Which operators carry a lower bound: one C–C π bond and two lone pairs of the anion [CH-]=CO

The anion C₂H₃O⁻ (SMILES [CH-]=CO, with its heavy atoms numbered from the left). Bond lengths in Å: C1–C2 1.30. We keep 6 electrons in 7 localized RHF/def2-SVP orbitals, and freeze the other 18. Filled in the mean field: 1 = p(O), 2 = π(C1–C2), 3 = sp(C1). Empty: 4 = π*(C1–C2), 5 = outer sp(C1), 6 = outer π(C2–O), 7 = outer π(C1–C2–O). Outer orbitals lie beyond the valence shells.

Let a_p and b_p remove an up and a down electron from orbital p, and E_pq = a_p†a_q + b_p†b_q. Then H = Σ h_pq E_pq + ½ Σ (pq|rs) (E_pq E_rs − δ_qr E_ps) is defined by these rounded integrals, with h_pq = h_qp and (pq|rs) = (qp|rs) = (rs|pq). Any others are set to zero. That can drop small repulsion integrals, apart from their mean field, which we add to h. With that and the rounding, this H is only a model of the active space. Energies are in millihartree.
h11 = −1918, h22 = −1824, h33 = −1786, h44 = −1575, h55 = −922, h66 = −676, h77 = −843, h12 = −41, h14 = 12, h16 = 180, h17 = −79, h24 = −40, h26 = 111, h27 = 250, h35 = 305, h46 = 14, h47 = 53, h67 = −177
(11|11) = 749, (11|22) = 259, (11|33) = 186, (11|44) = 262, (11|55) = 168, (11|66) = 579, (11|77) = 284, (22|22) = 457, (22|33) = 370, (22|44) = 459, (22|55) = 331, (22|66) = 286, (22|77) = 366, (33|33) = 570, (33|44) = 434, (33|55) = 508, (33|66) = 207, (33|77) = 355, (44|44) = 505, (44|55) = 389, (44|66) = 285, (44|77) = 388, (55|55) = 487, (55|66) = 188, (55|77) = 330, (66|66) = 494, (66|77) = 286, (77|77) = 342
(14|14) = 15, (16|16) = 127, (17|17) = 26, (23|23) = 21, (24|24) = 127, (26|26) = 20, (27|27) = 50, (34|34) = 42, (35|35) = 112, (45|45) = 15, (46|46) = 20, (47|47) = 60, (57|57) = 28, (67|67) = 71
(11|14) = 73, (11|16) = −180, (11|17) = 79, (11|24) = −53, (11|27) = −24, (11|35) = −19, (11|46) = −44, (11|47) = 31, (11|67) = −151, (22|14) = −22, (22|24) = −25, (22|26) = −49, (22|27) = −72, (22|35) = −67, (22|46) = 22, (22|47) = −15, (22|67) = 59, (33|12) = −15, (33|14) = −28, (33|24) = 99, (33|26) = −31, (33|27) = −64, (33|35) = −132, (33|47) = −75, (33|67) = 63, (44|14) = −26, (44|17) = 15, (44|24) = 16, (44|26) = −53, (44|27) = −93, (44|35) = −103, (44|47) = −44, (44|67) = 62, (55|14) = −25, (55|24) = 90, (55|26) = −26, (55|27) = −53, (55|35) = −111, (55|47) = −70, (55|67) = 58, (66|14) = 45, (66|16) = −120, (66|17) = 55, (66|24) = −53, (66|27) = −31, (66|35) = −24, (66|46) = −24, (66|47) = 24, (66|67) = −99, (77|16) = −27, (77|17) = 18, (77|24) = 26, (77|26) = −27, (77|27) = −51, (77|35) = −68, (77|47) = −33, (77|67) = 29
(12|24) = −15, (14|16) = −31, (14|67) = −29, (16|17) = −56, (16|46) = 22, (16|67) = 53, (17|67) = −21, (23|34) = 26, (23|57) = 20, (24|35) = −42, (24|46) = −27, (24|47) = −66, (26|27) = 26, (26|35) = 15, (26|67) = −18, (27|35) = 42, (27|47) = 19, (27|67) = −15, (34|45) = −15, (34|57) = 29, (35|47) = 51, (35|67) = −16, (46|47) = 18, (46|67) = 21, (47|67) = −15

E₀ is the lowest energy of this finite-basis H for 6 electrons with total spin 0. ⟨H⟩ is linear in the moments γ_pq = ⟨E_pq⟩ and Γ(pq|rs) = ⟨E_pq E_rs⟩ − δ_qr γ_ps, the spin-free one- and two-electron reduced density matrices (RDMs). As H is real, we can take the state to be real, with γ_pq = γ_qp and Γ(pq|rs) = Γ(rs|pq) = Γ(qp|sr). Minimizing ⟨H⟩ over all values of the moments that meet a chosen set of necessary conditions is a semidefinite program, and gives a lower bound (the variational 2-RDM method, or bootstrap).

Our operators are the excitations E_pq, the triplet excitations M_pq = √6 b_p†a_q, the singlet pairs S_pq = b_q a_p + b_p a_q, the triplet pairs T_pq = √6 a_q a_p, the hole pairs S† and T†, and c_p = √2 a_p and c†. The square roots only clear fractions. Averaging a state over all directions of its spin leaves γ and Γ unchanged, so we always do so, for trial states too. Then γ and Γ determine the averages of our operators' products. Normal ordering gives
⟨M_pq†M_rs⟩ = 3δ_pr γ_qs − Γ(qp|rs) − 2Γ(qs|rp)
⟨S_pq†S_rs⟩ = Γ(pr|qs) + Γ(ps|qr)
⟨T_pq†T_rs⟩ = Γ(pr|qs) − Γ(ps|qr)
For holes, add 2δ_pq w_rs + 2δ_rs w_pq − δ_ps w_rq − δ_rq w_ps to each Γ(pq|rs), where w = δ − γ.

The N-representability conditions that we impose are:
- Sum rules, two for the number of electrons and one for the total spin: Σ γ_pp = 6, Σ_r Γ(pq|rr) = 5γ_pq and Σ_r Γ(pr|rq) = −γ_pq.
- Box bounds: 0 ≤ γ_pp ≤ 2, 0 ≤ Γ(pp|qq) ≤ 4, and any other γ is within ±1 and Γ within ±2.
- ⟨A†A⟩ ≥ 0 for each single operator A above.
- The square O†O has ⟨O†O⟩ ≥ 0 for every real combination O of the operators in a chosen basis, so that their moment matrix ⟨A†B⟩ is positive semidefinite. It has a block for each type of operator, and the constant 1 counts as type E. Complete blocks give the P (S, T), Q (S†, T†) and G (E, M) conditions.

This H is small enough to diagonalize, so we do that first. To make a trial state, we take the main kets of the exact lowest state, and optimize and round their amplitudes. This trial state, which we don't normalize, gives an upper bound. In its kets, pq creates the singlet pair a_p†b_q† + a_q†b_p†, and pp creates a_p†b_p†.
ψ = 500|11 22 33⟩ − 83|11 33 44⟩ − 35|11 22 55⟩ − 26|22 33 66⟩ − 22|11 22 44⟩ + 12|11 24 35⟩ − 12|11 33 77⟩ − 11|11 27 35⟩ + 11|22 33 67⟩ + 9|22 33 46⟩ − 7|11 27 33⟩ − 7|11 33 67⟩ + 7|11 44 55⟩ − 6|11 33 47⟩ − 6|12 33 44⟩ + 5|11 24 33⟩ − 5|11 33 66⟩ − 5|22 33 44⟩ − 4|11 26 35⟩ − 4|11 33 46⟩ − 4|11 35 44⟩ − 4|22 33 77⟩ + 4|33 44 66⟩ − 3|11 26 33⟩ + 2|11 35 47⟩ + 2|22 55 66⟩ − 2|33 44 67⟩
Its energy is U ≈ −6113.986, and its correlation energy, counted from its first ket, is 52. The orbitals hold 1.99, 1.94, 1.98, 0.06, 0.01, 0.01 and 0.01 electrons. By the gap we mean U minus the lower bound, and by a gain or loss a rise or fall of the lower bound. We also use E₀ to judge our progress and decide when to stop.

We start with all 211 operators in the basis. The bound is then −6116.882, and the gap is 2.896. Adding the T1 and T2 conditions as well, ⟨O†O + OO†⟩ ≥ 0 for every cubic O, would leave 0.538. The question is which of our operators the bound needs, if we let the gap grow to a limit of about 26. Choices are made before rounding, and ties or very near ties are broken arbitrarily. Gains, losses and computed bounds follow from the rounded gaps, so a very small gain or loss shows as zero. Moments, matrix entries, weights and other diagnostics are each rounded from unrounded values, so they can disagree in the last digits, or show as zero when small. Numbers are computed in floating point unless they are called proved. Proved bounds are rounded outwards, and the windows between them come from the printed numbers, as do percentages. By the minimizer we mean the optimal moments, taken near their analytic centre if they aren't unique.

Leaving aside the smallest blocks:
block | operators | gap without it | gap with no other block
E | 50 | 56.0 | 56.3
M | 49 | 5.28 | 1802
S | 28 | 6.67 | 6032
S† | 28 | 6.25 | 6774
T | 21 | 3.53 | 15958
T† | 21 | 2.896 | 15937

The dual solution is a certificate: it writes ⟨H⟩ as the bound plus nonnegative terms, such as weighted squares. A term's slack is its value in ψ, so the slacks add up to the gap and show where the bound, or ψ, falls short. In a tight certificate, an operator's square can therefore have a large weight only if the operator nearly annihilates ψ. A certificate's split into squares isn't unique, so squares that we quote in different places can come from different splits.

These are some of the certificate's main squares:
weight | operator | slack
357 | E35 + 0.23 E27 − 0.15 E24 + 0.15 + … | 0.32
221 | S11† − 0.21 S16† + 0.12 S17† + 0.11 S14† + … | 0.11
99 | E24 − 0.74 E11 − 0.62 E66 + 0.89 + … | 0.17
54 | S22† − 0.3 S24† + 0.22 S12† + 0.16 S44† + … | 0.13
41 | S44 + 0.71 S67 + 0.53 S77 + 0.2 S22 + … | 0.10
Since E35 takes an electron from the nearly empty outer sp(C1), it nearly annihilates ψ, and its square averages to only 0.019 there.
Since S11† puts an electron into the nearly full p(O), it nearly annihilates ψ, and its square averages to only 0.018 there.
The sum E11 + E66 counts the electrons in p(O) and outer π(C2–O) together, and that number fluctuates much less than its parts: its variance is 0.0037 in ψ, against 0.018 for E11 alone.

We first remove the whole of blocks T†, c and c†, which leaves a gap of 2.896. We then try removing each operator in turn, and drop E13, E36, E51, E56, E63, E65, E73, E77, M11, M13, M51, M65, M75, S13, S15, S36, S45, S56, S13†, S15†, S23†, S25†, S26†, S34†, S36†, S37†, S45†, S56†, S57†, T13, T15, T46 and T67, which add little. That leaves a gap of 3.02. From here we remove one operator at a time. Removing an operator is like adding an infinite ε to its diagonal entry in the moment matrix. As ε grows, the bound falls at the rate Z, the operator's diagonal entry in the certificate's Gram matrix. But Z shrinks as other operators take over, at first over the range r = −Z/(dZ/dε). So Zr is a rough guide to the loss. It is usually too low, and far too low if the others can't take over fully. One extra solve gives Z and r for every operator, from the interior-point solver's Hessian on the central path at a barrier weight of gap/200. The first time, we try every removal by solving again. After that we try the four with the least Zr, five at random, and those that lost least when last tried. We take the one that loses least, and the tables show it with a random sample of the others that we tried.

Next we remove these, with the gap after each: E37 → 3.03; S34 → 3.03; T14 → 3.05; S25 → 3.06; S37 → 3.06; S23 → 3.07; S57 → 3.07; E75 → 3.08; E25 → 3.10; E15 → 3.10; T12 → 3.13; E45 → 3.15; M31 → 3.17; S35† → 3.20; M63 → 3.24; E31 → 3.27; E23 → 3.31; E54 → 3.34; E52 → 3.36; E32 → 3.37; E34 → 3.37; E43 → 3.37; E57 → 3.37; S17† → 3.41; M56 → 3.46; M36 → 3.48; T36 → 3.53; T56 → 3.57; S16† → 3.60; S14† → 3.64; S27† → 3.71; S14 → 3.77; S26 → 3.84; S27 → 3.88; S16 → 3.94; S17 → 3.96; S12 → 4.06.

With 106 operators left, the gap is 4.06. We try 11 removals, and show 8.
operator | Z | r | Zr | loss
E17 | 78 | 0.0058 | 0.45 | 1.11
M14 | 9.3 | 0.020 | 0.19 | 0.41
M22 | 59 | 0.011 | 0.65 | 0.63
M34 | 5.7 | 0.021 | 0.12 | 0.09
M57 | 7.1 | 0.014 | 0.10 | 0.10
S12† | 5.0 | 0.010 | 0.050 | 0.06
S24† | 5.6 | 0.011 | 0.062 | 0.52
T23 | 0.089 | 2.7 | 0.24 | 0.23
We remove S12†, which puts a singlet pair into p(O) and π(C1–C2).
The new minimizer has Γ(15|25) = 0.05 (0.00 in ψ; coefficient 0 in ⟨H⟩) and γ12 = 0.009 (0.004 in ψ; coefficient −82 in ⟨H⟩, counting every term with this moment). For A = S12†, B = S33†, C = S22† and D = S55†,
⟨A†A⟩ = 2 − γ11 − γ22 + Γ(11|22) + Γ(12|21) = 0.006
⟨A†B⟩ = 2Γ(13|23) = 0, ⟨B†B⟩ = 4 − 4γ33 + 2Γ(33|33) = 0.039
⟨A†C⟩ = −2γ12 + 2Γ(12|22) = −0.015, ⟨B†C⟩ = 2Γ(23|23) = 0.036, ⟨C†C⟩ = 4 − 4γ22 + 2Γ(22|22) = 0.121
⟨A†D⟩ = 2Γ(15|25) = 0.099, ⟨B†D⟩ = 2Γ(35|35) = −0.298, ⟨C†D⟩ = 2Γ(25|25) = 0.05, ⟨D†D⟩ = 4 − 4γ55 + 2Γ(55|55) = 3.95
So O = A − 0.9B + 0.4C − 0.1D has ⟨O†O⟩ = −0.019, against 0.0080 in ψ.

With 105 operators left, the gap is 4.12. We try 11 removals, and show 8.
operator | Z | r | Zr | loss
E64 | 1.3 | 0.055 | 0.072 | 0.20
M12 | 1.8 | 0.031 | 0.056 | 0.14
M33 | 70 | 0.019 | 1.3 | 1.48
M57 | 6.9 | 0.014 | 0.10 | 0.10
S24† | 5.6 | 0.012 | 0.067 | 0.53
S66† | 0.45 | 1.2 | 0.54 | 0.72
T24 | 1.4 | 0.018 | 0.025 | 0.08
T47 | 4.7 | 0.012 | 0.056 | 1.13
We remove T24, which takes a triplet pair from π(C1–C2) and π*(C1–C2).
The new minimizer has Γ(25|43) = 0.012 (0.002 in ψ; coefficient 0 in ⟨H⟩), Γ(23|45) = −0.007 (0.002 in ψ; coefficient 0 in ⟨H⟩), Γ(22|44) = 0.009, Γ(24|42) = −0.002, Γ(33|55) = 0.005 and Γ(35|53) = 0.005. For O = T35 + 0.7 T24,
⟨O†O⟩ = [Γ(33|55) − Γ(35|53)] + 0.49[Γ(22|44) − Γ(24|42)] + 1.4[Γ(23|45) − Γ(25|43)] = 0.000 + 0.005 − 0.027 = −0.022, against 0.0070 in ψ.

Next we remove these, with the gap after each: M45 → 4.25; M57 → 4.32; M34 → 4.33; M54 → 4.38; M23 → 4.41; M43 → 4.45; M73 → 4.50; M52 → 4.57; M41 → 4.68; M15 → 4.76; M62 → 4.89.

With 93 operators left, the gap is 4.89. We try 12 removals, and show 8.
operator | Z | r | Zr | loss
E55 | 34 | 0.010 | 0.34 | 1.42
M32 | 0.54 | 0.061 | 0.033 | 0.28
M71 | 0.043 | 2.5 | 0.11 | 0.14
S24 | 8.1 | 0.0092 | 0.075 | 0.40
S33 | 0.49 | 1.7 | 0.83 | 1.34
S47† | 0.092 | 1.3 | 0.12 | 0.19
T47 | 4.8 | 0.015 | 0.072 | 115.9
T57 | 26 | 0.011 | 0.29 | 0.16
We remove M71, which moves an electron from p(O) to outer π(C1–C2–O) and flips its spin.

With 92 operators left, the gap is 5.03. We try 12 removals, and show 7.
operator | Z | r | Zr | loss
E35 | 324 | 0.14 | 45 | 65.6
M17 | 6.6 | 0.010 | 0.066 | 0.09
M32 | 0.54 | 0.062 | 0.033 | 0.28
M61 | 0.056 | 1.3 | 0.073 | 0.07
S11† | 120 | 0.011 | 1.3 | 1.04
T37 | 43 | 0.025 | 1.1 | 0.80
T57 | 26 | 0.011 | 0.29 | 0.16
We remove M61, which moves an electron from p(O) to outer π(C2–O) and flips its spin.

Next we remove these, with the gap after each: M17 → 5.17; M72 → 5.32; T57 → 5.48.

With 88 operators left, the gap is 5.48. We try 13 removals, and show 8.
operator | Z | r | Zr | loss
E42 | 6.1 | 0.89 | 5.4 | 22.47
M32 | 0.61 | 0.060 | 0.037 | 0.29
M44 | 42 | 0.014 | 0.59 | 2.41
M53 | 0.080 | 1.8 | 0.14 | 0.22
M64 | 0.88 | 0.14 | 0.12 | 0.19
S24† | 7.9 | 0.012 | 0.095 | 6.13
S46† | 0.27 | 1.3 | 0.35 | 0.47
S47† | 0.12 | 1.3 | 0.16 | 0.25
We remove M64, which moves an electron from π*(C1–C2) to outer π(C2–O) and flips its spin.

With 87 operators left, the gap is 5.67. We try 12 removals, and show 8.
operator | Z | r | Zr | loss
E17 | 122 | 0.015 | 1.8 | 45.0
M12 | 2.4 | 0.045 | 0.11 | 0.25
M26 | 5.8 | 0.021 | 0.12 | 0.38
M32 | 0.62 | 0.061 | 0.038 | 0.30
M53 | 0.082 | 1.8 | 0.15 | 0.22
S35 | 11 | 0.030 | 0.33 | 175.8
T27 | 57 | 0.014 | 0.80 | 40.4
T35 | 116 | 0.0015 | 0.17 | 155.9
We remove M53, which moves an electron from sp(C1) to outer sp(C1) and flips its spin.
The new minimizer has Γ(34|75) = −0.011 (0.001 in ψ; coefficient 58 in ⟨H⟩). For A = M35, B = M47 and C = M53,
⟨A†A⟩ = 3γ55 − 2Γ(33|55) − Γ(35|53) = 0.044
⟨A†B⟩ = −2Γ(34|75) − Γ(35|74) = 0.024, ⟨B†B⟩ = 3γ77 − 2Γ(44|77) − Γ(47|74) = 0.017
⟨A†C⟩ = −3Γ(35|35) = 0.44, ⟨B†C⟩ = −Γ(35|47) − 2Γ(37|45) = −0.01, ⟨C†C⟩ = 3γ33 − 2Γ(33|55) − Γ(35|53) = 5.91
So O = A − 0.9B − 0.1C has ⟨O†O⟩ = −0.016, against 0.017 in ψ.

Next we remove these, with the gap after each: M16 → 6.09; S47† → 6.32; M74 → 6.50; M46 → 6.60; M66 → 6.71; S46 → 6.92; M76 → 7.16.

With 79 operators left, the gap is 7.16. We try 11 removals, and show 7.
operator | Z | r | Zr | loss
M14 | 6.2 | 0.054 | 0.33 | 0.34
M32 | 0.72 | 0.065 | 0.047 | 0.33
S24 | 6.5 | 0.016 | 0.10 | 0.53
S67 | 77 | 0.019 | 1.5 | 2.65
S77† | 0.10 | 2.7 | 0.27 | 0.50
T23 | 0.051 | 4.4 | 0.22 | 0.25
T34 | 1.3 | 0.21 | 0.27 | 0.32
We remove T23, which takes a triplet pair from π(C1–C2) and sp(C1).
The new minimizer has Γ(34|75) = −0.009 (0.001 in ψ; coefficient 58 in ⟨H⟩) and Γ(23|57) = −0.010 (−0.004 in ψ; coefficient 40 in ⟨H⟩). For A = T37, B = T45, C = T25 and D = T23,
⟨A†A⟩ = Γ(33|77) − Γ(37|73) = 0.0173
⟨A†B⟩ = Γ(34|75) − Γ(35|74) = −0.0072, ⟨B†B⟩ = Γ(44|55) − Γ(45|54) = 0.019
⟨A†C⟩ = Γ(23|57) − Γ(27|53) = −0.0209, ⟨B†C⟩ = Γ(24|55) − Γ(25|54) = −0.0066, ⟨C†C⟩ = Γ(22|55) − Γ(25|52) = 0.048
⟨A†D⟩ = Γ(23|37) − Γ(27|33) = 0.111, ⟨B†D⟩ = Γ(24|35) − Γ(25|34) = 0.191, ⟨C†D⟩ = Γ(22|35) − Γ(23|52) = 0.04, ⟨D†D⟩ = Γ(22|33) − Γ(23|32) = 5.74
So O = A + 0.8B + 0.5C − 0.05D has ⟨O†O⟩ = −0.010, against 0.010 in ψ.

Next we remove these, with the gap after each: T34 → 7.61; M32 → 7.90; T45 → 8.20; M67 → 8.51.

With 74 operators left, the gap is 8.51. We try 11 removals, and show 7.
operator | Z | r | Zr | loss
E21 | 2.7 | 0.060 | 0.16 | 0.43
M12 | 4.1 | 0.046 | 0.19 | 0.48
M21 | 1.7 | 0.17 | 0.29 | 0.44
M27 | 18 | 0.035 | 0.63 | 1.57
S77 | 27 | 0.024 | 0.65 | 56.8
S44† | 1.8 | 0.91 | 1.6 | 4.71
T37 | 23 | 0.026 | 0.60 | 0.28
We remove T37, which takes a triplet pair from sp(C1) and outer π(C1–C2–O).
The new minimizer has Γ(23|57) = −0.014 (−0.004 in ψ; coefficient 40 in ⟨H⟩), Γ(27|53) = 0.013 (0.007 in ψ; coefficient 84 in ⟨H⟩), Γ(33|77) = 0.001 (0.008 in ψ), Γ(22|55) = 0.014, Γ(25|52) = −0.005 and Γ(37|73) = 0.001. For O = T37 + 0.7 T25,
⟨O†O⟩ = [Γ(33|77) − Γ(37|73)] + 0.49[Γ(22|55) − Γ(25|52)] + 1.4[Γ(23|57) − Γ(27|53)] = 0.000 + 0.009 − 0.038 = −0.029, against 0.014 in ψ.

Next we remove these, with the gap after each: T25 → 8.79; E21 → 9.20; M21 → 9.53.

With 70 operators left, the gap is 9.53. We try 11 removals, and show 6.
operator | Z | r | Zr | loss
E42 | 7.4 | 1.6 | 12 | 26.5
M12 | 6.4 | 0.10 | 0.64 | 27.0
S24 | 12 | 0.018 | 0.22 | 0.50
S67† | 0.65 | 1.4 | 0.91 | 1.62
S77† | 0.11 | 2.6 | 0.29 | 0.60
T35 | 110 | 0.0025 | 0.28 | 156.2
We remove S24, which takes a singlet pair from π(C1–C2) and π*(C1–C2).
The new minimizer has Γ(25|45) = 0.09 (0.00 in ψ; coefficient 0 in ⟨H⟩), Γ(22|44) = 0.01, Γ(24|42) = 0.00 and Γ(55|55) = 0.01. For O = S24 − S55,
⟨O†O⟩ = [Γ(22|44) + Γ(24|42)] + 2Γ(55|55) − 4Γ(25|45) = 0.01 + 0.02 − 0.36 = −0.33, against 0.029 in ψ.

Next we remove these, with the gap after each: M77 → 10.53; S77† → 11.15; T26 → 11.90; M26 → 12.36.

With 65 operators left, the gap is 12.36. We try 12 removals, and show 7.
operator | Z | r | Zr | loss
E41 | 0.59 | 1.8 | 1.1 | 1.66
E76 | 38 | 0.011 | 0.42 | 29.8
M12 | 7.3 | 0.13 | 0.95 | 27.2
M42 | 0.65 | 1.3 | 0.85 | 1.30
S22 | 1.6 | 1.3 | 2.1 | 3.68
S67† | 0.59 | 1.4 | 0.83 | 1.28
T47 | 6.0 | 0.038 | 0.23 | 116.0
We remove S67†, which puts a singlet pair into outer π(C2–O) and outer π(C1–C2–O).
The new minimizer has Γ(22|22) = 1.915 (1.933 in ψ) and Γ(12|12) = 0.009 (0.003 in ψ; coefficient 0 in ⟨H⟩). For A = S22†, B = S11†, C = S44† and D = S67†,
⟨A†A⟩ = 4 − 4γ22 + 2Γ(22|22) = 0.120
⟨A†B⟩ = 2Γ(12|12) = 0.018, ⟨B†B⟩ = 4 − 4γ11 + 2Γ(11|11) = 0.023
⟨A†C⟩ = 2Γ(24|24) = −0.668, ⟨B†C⟩ = 2Γ(14|14) = −0.070, ⟨C†C⟩ = 4 − 4γ44 + 2Γ(44|44) = 3.84
⟨A†D⟩ = 2Γ(26|27) = −0.128, ⟨B†D⟩ = 2Γ(16|17) = 0.17, ⟨C†D⟩ = 2Γ(46|47) = 0.02, ⟨D†D⟩ = 2 − γ66 − γ77 + Γ(66|77) + Γ(67|76) = 1.99
So O = A − 0.7B + 0.16C + 0.1D has ⟨O†O⟩ = −0.023, against 0.014 in ψ.

Next we remove these, with the gap after each: S46† → 15.09; M22 → 16.16; M42 → 17.46; S55† → 19.10; S66† → 20.77; S11† → 21.31.

With 58 operators left, the gap is 21.31. We try 16 removals, and show 6.
operator | Z | r | Zr | loss
M14 | 8.3 | 0.054 | 0.45 | 2.77
S24† | 8.2 | 0.052 | 0.43 | 104.2
S44† | 1.6 | 1.4 | 2.2 | 3.07
T16 | 151 | 0.052 | 7.9 | 9.2
T27 | 40 | 0.0092 | 0.37 | 40.5
T47 | 7.6 | 0.050 | 0.38 | 116.1
We remove M14, which moves an electron from π*(C1–C2) to p(O) and flips its spin.
The new minimizer has Γ(15|54) = −0.14 (0.00 in ψ; coefficient 0 in ⟨H⟩), γ44 = 0.09, γ55 = 0.03, Γ(11|44) = 0.15, Γ(14|41) = −0.07, Γ(14|55) = 0.00 and Γ(55|55) = 0.02. For O = M14 − M55,
⟨O†O⟩ = [3γ44 − 2Γ(11|44) − Γ(14|41)] + [3γ55 − 3Γ(55|55)] + 2[Γ(14|55) + 2Γ(15|54)] = 0.04 + 0.03 − 0.56 = −0.49, against 0.017 in ψ.

Every removal that we try now would take the gap past our limit, so we stop. A check of all the removals shows that the cheapest, of E62, would raise it to 27.21. We end with these 57 operators, for which the bound is −6138.07 and the gap is 24.08:
Block E: all but E13, E15, E21, E23, E25, E31, E32, E34, E36, E37, E43, E45, E51, E52, E54, E56, E57, E63, E65, E73, E75 and E77
Block M: M12, M24, M25, M27, M33, M35, M37, M44, M47, M55
Block S: S11, S22, S33, S35, S44, S47, S55, S66, S67, S77
Block S†: S22†, S24†, S33†, S44†
Block T: T16, T17, T27, T35, T47

Losses don't add. Two operators that can stand in for each other lose more together than the sum, and two that need each other lose less. We try a random 40 of the 861 pairs that share an orbital or a block. These are the three that lose most relative to the sum, the two that lose least, and one more at random:
A | B | without A | without B | without both
E17 | T16 | 100.5 | 9.6 | 221.4
E22 | E53 | 361 | 19.5 | 381
E47 | E67 | 24.9 | 29.8 | 113.6
E76 | S77 | 32.9 | 58.4 | 234.0
M37 | T35 | 79.8 | 156.1 | 195.8
S11 | S67 | 6.1 | 5.86 | 8.4

The sum-of-squares certificate for the conditions that we chose, rounded to rational numbers and verified in exact arithmetic, proves E₀ ≥ −6138.07. These are some of its main squares:
weight | operator | slack
482 | E16 − 0.28 E11 − 0.28 E17 + 0.37 + … | 2.9
328 | E35 − 0.16 E33 + 0.13 E74 + 0.12 E11 + … | 1.4
268 | E27 − 0.14 E44 + 0.09 E26 + 0.25 + … | 0.9
199 | E24 − 0.33 E22 − 0.32 E66 + 0.79 + … | 1.3
107 | S55 + 0.1 S33 + 0.07 S77 + 0.03 S44 + … | 0.3
37 | S44 + 0.17 S22 − 0.13 S35 + 0.1 S77 + … | 0.4
To see why S55 and S33 go together, note that S55|11 22 55⟩ = S33|11 22 33⟩. These kets have amplitudes −35 and 500 in ψ, so they cancel in S55 + 0.07 S33. Its square averages to 0.00010 in ψ, against 0.020 for S55 alone.

With the trial state, we have proved −6138.07 ≤ E₀ ≤ −6113.98, a window of 24.09, or 46% of ψ's correlation energy. Our earlier diagonalization gave E₀ ≈ −6114.48, so the lower bound is off by 23.59 and the upper by 0.50.